Temple and Schur bounds for Ni₄ as a centred triangle

All 4 sites are Ni²⁺ (s = 1). H = Σ J Sᵢ·Sⱼ over 6 bonds (model values, cm⁻¹):
J = 20 on 1–4
J = 18 on 1–2
J = 16 on 1–3
J = −4 on 2–4, 3–4
J = −3 on 2–3
Bound E(S), the lowest energy of total spin S, and find the ground state's spin.

Bounds are rounded outwards (lower ones down, upper ones up), and the squared elements w and the terms of Schur's sum are rounded up. Errors and differences come from the printed numbers.

With S(…) summing spins, H is H₀ = −3 S₂·S₃ − 4 S(2,3)·S₄ + 18 S₁·S(2,3,4) plus V = −2 S₁·S₃ + 2 S₁·S₄. If S(2,3) and S(2,3,4) have spins a and b, H₀ has Kambe's levels ε = 0.5 a(a+1) − 11 b(b+1) + 9 S(S+1) − 8. Piece by piece,
  −2 S₁·S₃ ≥ −2×1×1 = −2
  2 S₁·S₄ ≥ −2×1×(1 + 1) = −4
So V ≥ −2 − 4 = −6.

By Weyl, a sector's nth level is at least its nth ε − 6; ρ is this bound for n = 2. Its first Kambe state has ⟨H⟩ = η ≥ E, where each bond of V adds J × projection factors × the dot product of the groups it joins. V's squared elements w to other states follow from 6j symbols, and only nonzero ones are listed. Temple gives E ≥ η − Σw/(ρ − η) if η < ρ. The Schur complement gives E ≥ L if L < ρ and Σ w/(ε − 6 − L) ≤ η − L.

S = 2, 6 multiplets: (a, b) = (2, 3) at ε = −83, (1, 2) at −19, (2, 2) at −17, (0, 1) at 24, …
  η = −83 − 2×(1/3)×(−4) + 2×(1/3)×(−4) = −83, and ρ = −25.
  To (1, 2) at −19: w = 2²×7/15 < 1.867
  To (2, 2) at −17: w = (−2 − 2×2)²×7/45 = 5.6
  Temple: E ≥ −83 − 7.467/58 ≥ −83.129.
  Schur: L = −83.126 works, as 1.867/58.126 + 5.6/60.126 ≤ 0.0322 + 0.0932 = 0.1254 ≤ 0.126.

S = 1, 6 multiplets: (a, b) = (1, 2) at ε = −55, (2, 2) at −53, (0, 1) at −12, (1, 1) at −11, …
  η = −55 − 2×(1/4)×(−3) + 2×(1/2)×(−3) = −56.5, and ρ = −59.
  To (2, 2) at −53: w = 2²×3/16 = 0.75
  To (0, 1) at −12: w = 2²×5/9 < 2.2223
  To (1, 1) at −11: w = (−2 − 2×2)²×5/48 = 3.75
  To (2, 1) at −9: w = 2²×1/144 < 0.027778
  Temple fails, as η ≥ ρ.
  Schur: L = −59.284 works, as 0.75/0.284 + 2.2223/41.284 + 3.75/42.284 + 0.027778/44.284 ≤ 2.64085 + 0.05383 + 0.08869 + 0.00063 = 2.784 ≤ 2.784.

Diagonalization certifies −83.114111 ≤ E(2) ≤ −83.114110. Errors from that upper end, relative to η − E ≈ −83 + 83.11411 = 0.11411, with Schur and Ritz keeping the lowest Kambe states exactly:
  Weyl: ≥ −89 (5158%)
  Temple: ≥ −83.129 (13%)
  1 state: ≥ −83.126 (10%), ≤ −83 (100%)
  2 states: ≥ −83.1231 (7.9%), ≤ −83.029 (75%)
  3 states: ≥ −83.114127 (0.015%), ≤ −83.11385 (0.23%)
  5 states: ≥ −83.114116 (<0.01%), ≤ −83.11397 (0.12%)

For other spins Weyl gives E(0) ≥ −36 from (0, 1), E(3) ≥ −35 from (2, 3), E(4) ≥ 37 from (2, 3). So S = 2 is lowest, by between −59.284 + 83.11411 = 23.83011 and −56.5 + 83.114111 = 26.614111 cm⁻¹.